Sum-rule bounds on the Van Vleck susceptibility of fulminic acid

Fulminic acid, HCNO, is linear, in the order H–C–N–O along z. It has C–H = 1.07 Å, C–N = 1.17 Å and N–O = 1.20 Å. Ĥ is the Coulomb Hamiltonian of 10 electrons (12 more are frozen) in 10 orbitals: 7σ² 1π⁴ 2π⁴ of Hartree–Fock (RHF) in aug-cc-pVDZ, and the 5 virtual combinations spanning their coupled response to a magnetic field along x. Its rounded integrals define a finite-basis problem, not the continuum one. Energies are in Eh, with totals counted from E(RHF) = −167.654 Eh. The Fock levels are 7σ −0.736 (68% on O), 1π −0.679 (52% on N), 2π −0.408 (53% on O), v₁ 0.276, v₂ 0.386, v₃ 0.605, v₄ 0.985 and v₅ 1.319. Percentages are uncertified weights of orbitals on atoms and, below, of vectors in excitations i → a of the RHF determinant (only the largest are listed).

ψ is the lowest of 4936 ¹A₁ states (in C₂v). An excited state n, at ω above it, has strength s = |⟨n|L_x|ψ⟩|², with the electrons' angular momentum taken about the centre of nuclear charge. Bound ξ_xx = ½Σs/ω in atomic units, from the sums m_k = Σsωᵏ, which are expectation values in ψ, and a sharp floor under ω. Bounds are rounded outwards. Widths are taken from the printed bounds; other table entries, intermediate steps and diagnostics use unrounded values.

L_x takes ψ into 4836 excited ¹B₂ states, as 23% 7σ → v₁, 16% 2π → v₂ and 15% 1π → v₄. The lowest (95% 2π → v₂) has ω ≥ Δ = 0.524. Both ψ and Δ come from an untimed diagonalization, and are then verified. The sums are m₀ = 21.5534, m₁ = 22.2433, m₂ = 26.2012 and m₃ = 34.0448. Putting every ω at Δ gives Unsöld's ξ_xx ≤ ½m₀/Δ = 10.777/0.524 ≈ 20.6. The mean is a₁ = m₁/m₀ = 1.0320, so by convexity ξ_xx ≥ 10.777/1.0320 ≈ 10.4. With the variance b₁² = m₂/m₀ − a₁² ≈ 0.1506, the worst case is a 2×2 matrix with elements a₁, b₁ and a* that has one level at Δ. That needs a* = 0.524 + 0.1506/(1.0320 − 0.524) ≈ 0.820, so ξ_xx ≤ 10.777/(1.0320 − 0.1506/0.8204) ≈ 12.8. From m₃ the true element is a₂ ≈ 1.126, and 10.777/(1.0320 − 0.1506/1.126) ≈ 11.99 is a lower bound again. In general the sums through m_2k fix k Lanczos steps, and ξ_xx = ½m₀/(a₁ − b₁²/(a₂ − b₂²/…)). As the derivatives of 1/ω alternate in sign, this is too low when cut off after a_k (Gauss), and too high when closed by the a* that puts a pole at Δ (Radau):
k | a_k | b_k | a* | ξ_xx ≥ | ≤ | width/middle
1 | 1.032 | 0.3881 | 0.8204 | 10.4 | 12.8 | 21%
2 | 1.126 | 0.3304 | 0.8812 | 11.99 | 12.23 | 2.0%
3 | 1.648 | 0.8673 | 1.505 | 12.109 | 12.165 | 0.46%
4 | 2.542 | 1.167 | 1.838 | 12.136 | 12.152 | 0.13%
5 | 2.786 | 1.166 | 1.959 | 12.1451 | 12.1493 | 0.035%
6 | 2.707 | 1.254 | 2.625 | 12.1477 | 12.1489 | 0.0099%

The 6 steps take 180 ms. At k = 2, Gauss puts the rounded strengths 12.07 at 0.688 and 9.48 at 1.470, and Radau 5.16 at 0.524, 9.94 at 0.948 and 6.45 at 1.567. The uncertified spectrum's main lines are 2.99 at 0.524 (95% 2π → v₂), 2.74 at 0.680 (90% 7σ → v₁) and 3.38 at 0.723 (74% 2π → v₃). Radau's pole at Δ gives 40% of its bound, and the real level 23% of ξ_xx. The upper side has 33% of the unrounded slack.

For comparison, coupled Hartree–Fock with all electrons and all of aug-cc-pVDZ gives ξ_xx = 18.1 (uncertified).